Ground-state phase diagram of the 3-state Potts model on the star lattice

The infinite star lattice has sites (0,−5), (−5,0), (5,0), (3,1), (1,3), (0,5), repeated with periods (4,4) and (−4,8), with metric R² = x² + xy + y². Each site has one of 3 colours s, and H = Σ J δ(sᵢ, sⱼ), counting each pair once, with couplings labelled by symmetry class.

class | R² | example | pairs per site
1 | 3 | (5,0) to (3,1) | 1
2 | 4 | (3,1) to (1,3) | 1/2
3 | 13 | (5,0) to (1,3) | 2

Bound the ground-state energy per site, E₀, for all real J₁, J₂ and J₃.

With spatial averages P = ⟨δ(sᵢ, sⱼ)⟩, the energy per site is E = J₁P₁ + (1/2)J₂P₂ + 2J₃P₃. An inequality that holds in every state of a small cluster can be averaged over all the cluster's symmetry images. That makes it a linear constraint on these moments in any configuration, periodic or not. Below, a, b, c, … are the values on a cluster's sites, in order, and brackets give the classes of their pairs.

On the triangle a (5,0), b (3,1), c (1,3) [ab in class 1; bc in 2; ac in 3], weights 1, −1, 1 give ⟨Σ N²⟩ = 3 − 2P₁ − 2P₂ + 2P₃ ≥ 1, or L₁ = 1 − P₁ − P₂ + P₃ ≥ 0. Here N is the total weight of the sites of one colour, and 3 integers with a given sum have the least Σ N² when as equal as possible.
On the sites of L₁, weights −1, 1, 1 give ⟨Σ N²⟩ = 3 − 2P₁ + 2P₂ − 2P₃ ≥ 1, or L₂ = 1 − P₁ + P₂ − P₃ ≥ 0.
On the sites of L₁, weights 1, 1, −1 give ⟨Σ N²⟩ = 3 + 2P₁ − 2P₂ − 2P₃ ≥ 1, or L₃ = 1 + P₁ − P₂ − P₃ ≥ 0.
On the triangle a (4,−1), b (5,0), c (1,3) [ab in 1; ac, bc in 3], weights 1, 1, −1 give ⟨Σ N²⟩ = 3 + 2P₁ − 4P₃ ≥ 1, or L₄ = 1 + P₁ − 2P₃ ≥ 0.
On a (4,−1), b (5,0), c (3,1), d (1,3) [ab, ac, bc in 1; cd in 2; ad, bd in 3], unit weights give ⟨Σ N²⟩ = 4 + 6P₁ + 2P₂ + 4P₃ ≥ 4+1+1, or L₅ = −1 + 3P₁ + P₂ + 2P₃ ≥ 0.
On the sites of L₅, weights 1, 1, 1, −1 give ⟨Σ N²⟩ = 4 + 6P₁ − 2P₂ − 4P₃ ≥ 1+1, or L₆ = 1 + 3P₁ − P₂ − 2P₃ ≥ 0.

These, with the obvious P₂ ≥ 0 and P₃ ≥ 0, enclose a polytope with 7 vertices. As E is linear, its least value at a vertex bounds E₀ from below.

vertex | k with Lₖ = 0 | P₁ | P₂ | P₃ | E
I | 1, 2, 3, 4 | 1 | 1 | 1 | (2J₁ + J₂ + 4J₃)/2
II | 1, 2 | 1 | 0 | 0 | J₁
III | 2, 4 | 1/3 | 0 | 2/3 | (J₁ + 4J₃)/3
IV | 1, 3, 5, 6 | 0 | 1 | 0 | J₂/2
V | 4, 5, 6 | 0 | 0 | 1/2 | J₃
VI | 3, 4, 6 | 1/3 | 2/3 | 2/3 | (J₁ + J₂ + 4J₃)/3
VII | 5 | 1/3 | 0 | 0 | J₁/3

Periodic structures realize these:
I: colour 1 everywhere.
II: colour 1 where x − y ≡ 2 mod 3; otherwise colour 2 (6-site cell).
III: colour 1 where x − y ≡ 4, 5 mod 6; otherwise colour 2 (6-site cell).
IV: colour 1 where 4x − y ≡ 1, 11 mod 12; colour 2 for 5, 7; otherwise colour 3 (6-site cell).
V: colour 1 where 4x − y ≡ 4, 5 mod 12; colour 2 for 7, 11; otherwise colour 3 (6-site cell).
VI: colour 1 where x − y ≡ 1, 2, 3 mod 8; otherwise colour 2 (12-site cell).
VII: colour 1 where x − y ≡ 1, 2 mod 9; colour 2 for 7, 8; otherwise colour 3 (18-site cell).

As all 7 are realized, the bound is always exact. A realized vertex is a ground state wherever no adjacent vertex (in brackets) is lower:
I: J₂ + 4J₃ ≤ 0 (II), 4J₁ + 3J₂ + 4J₃ ≤ 0 (III), J₁ + 2J₃ ≤ 0 (IV), 4J₁ + J₂ + 4J₃ ≤ 0 (VI).
II: J₂ + 4J₃ ≥ 0 (I), 2J₃ ≥ J₁ (III), J₂ ≥ 2J₁ (IV), J₁ ≤ 0 (VII).
III: 4J₁ + 3J₂ + 4J₃ ≥ 0 (I), J₁ ≥ 2J₃ (II), J₁ + J₃ ≤ 0 (V).
IV: J₁ + 2J₃ ≥ 0 (I), 2J₁ ≥ J₂ (II), 2J₃ ≥ J₂ (V), 2J₁ + 8J₃ ≥ J₂ (VI), 2J₁ ≥ 3J₂ (VII).
V: J₁ + J₃ ≥ 0 (III), J₂ ≥ 2J₃ (IV), J₁ + J₂ + J₃ ≥ 0 (VI), J₁ ≥ 3J₃ (VII).
VI: 4J₁ + J₂ + 4J₃ ≥ 0 (I), J₂ ≥ 2J₁ + 8J₃ (IV), J₁ + J₂ + J₃ ≤ 0 (V).
VII: J₁ ≥ 0 (II), 3J₂ ≥ 2J₁ (IV), 3J₃ ≥ J₁ (V).

The last table starts from the box in which each moment has its own range, and admits the Lₖ by cluster size. It counts the region's vertices and those that a structure realizes. The searches whose results were kept took 0.1 s.

inequalities | vertices | realized | relative volume
none | 8 | 3 | 2.57
up to 3 sites | 7 | 5 | 1.11
up to 4 sites | 7 | 7 | 1.00